Stability against breakup of a negative biexciton with hole mass 1 and electron masses 10, 5 and 5 in a plane

Five point charges move in a continuous plane, with H = Σ pᵢ²/2mᵢ + Σᵢ<ⱼ qᵢqⱼ/rᵢⱼ and ħ = 1. Particles 1 to 5 have charges −1, −1, −1, +1, +1 and masses 10, 5, 5, 1, 1. E is the bottom of the spectrum, at zero total momentum, with identical particles symmetric in space. Labels such as 14 name groups of particles. Is there a bound state, and by how much?

All bounds are rounded outwards (lower ones down, upper ones up). Percentages come from the printed numbers and, except the first trial function's, are rounded down.

By the HVZ theorem the continuum starts at the lowest breakup into two fragments. A trial energy proves binding only against lower bounds on those. A fragment with no attraction counts as 0, and a pair with attraction −g/r and ν = 1/mᵢ + 1/mⱼ has −2g²/ν. Triples are bounded below by a verified local energy (Barta) or by their pairs, and quadruples by a splitting into triples. Upper bounds come from Gaussians or from their own breakups. Rounded outwards:
14, 15: g = 1, ν = 1.1, energy [−1.8182, −1.8181]
24, 25, 34, 35: g = 1, ν = 1.2, energy [−1.6667, −1.6666]
124, 125, 134, 135: [−2.1010, −2.0842], at least 14% below its pair 14
145: [−2.0426, −2.0295], at least 11% below its pair 14
234, 235: [−1.9795, −1.9627], at least 17% below its pair 24
245, 345: [−1.8700, −1.8573], at least 11% below its pair 24
1234, 1235: [−2.8351, −2.0842]
1245, 1345: [−4.8883, −3.9899]
2345: [−4.5625, −3.7741]

The breakups, up to symmetry, are:
fragments | their charges | energy
1245 + 3 | 0, −1 | [−4.8883, −3.9899]
234 + 15 | −1, 0 | [−3.7977, −3.7808]
2345 + 1 | 0, −1 | [−4.5625, −3.7741]
124 + 35 | −1, 0 | [−3.7677, −3.7508]
1234 + 5 | −2, +1 | [−2.8351, −2.0842]
145 + 23 | +1, −2 | [−2.0426, −2.0295]
245 + 13 | +1, −2 | [−1.8700, −1.8573]
123 + 45 | −3, +2 | 0
The threshold is in [−4.8883, −3.9899].

A first trial function is exp(−Σ aᵢⱼrᵢⱼ²), with a₁₄ = a₁₅ = 0.0087, a₂₄ = a₂₅ = a₃₄ = a₃₅ = 0.47 and the rest zero. Its kinetic energy is Σaν ≈ (2 × 0.0087 × 1.1 + 4 × 0.47 × 1.2) ≈ 2.28. Each ⟨1/r⟩ is √(2π/Ω), where Ω is the pair's resistance in a network of conductances aᵢⱼ: Ω₁₂ = Ω₁₃ = 58.54, Ω₁₄ = Ω₁₅ = 58.00, Ω₂₃ = 2.128, Ω₂₄ = Ω₂₅ = Ω₃₄ = Ω₃₅ = 1.591, Ω₄₅ = 2.108. The potential energy is 2 × 0.3276 − 2 × 0.3291 + 1.718 − 4 × 1.987 + 1.726 ≈ −4.51. The total, about −2.23, is 54% short of −4.8883.

Sums of such Gaussians, symmetrized and with every aᵢⱼ locally optimized as a random search adds terms, under a growing cap on their widths, give in ball arithmetic the upper bounds U. Margins are relative, and rounded down.
Gaussians | U | margin below −4.8883 | below −3.9899 (no proof) | seconds
1 | −3.03 | −38.1% | −24.1% | 0.04
4 | −3.99 | −18.4% | 0.00250% | 0.2
12 | −4.39 | −10.2% | 10.0% | 0.8
35 | −4.5106 | −7.73% | 13.0% | 2.6
100 | −4.5339 | −7.25% | 13.6% | 7.7
300 | −4.5380 | −7.17% | 13.7% | 38

The best U is 0.55 below the fragments' own upper bound, but two upper bounds prove nothing. Binding stays unproved until 1245 + 3 and 2345 + 1 can be shown to lie above −4.5380. A separate splitting of H into triples gives E ≥ −7.101, so the binding energy is at most 3.12.

In the last trial state (⟨1/r⟩ is rounded so as to raise the energy, and ⟨r⟩ is uncertified):
pairs | qᵢqⱼ | ⟨1/r⟩ | ⟨r⟩ | ⟨r⟩ of the pair alone
12, 13 | +1 | 1.4497 | 0.921 | –
14, 15 | −1 | 2.7167 | 0.726 | 0.550
23 | +1 | 1.3053 | 1.04 | –
24, 25, 34, 35 | −1 | 2.3790 | 0.821 | 0.600
45 | +1 | 1.6689 | 0.934 | –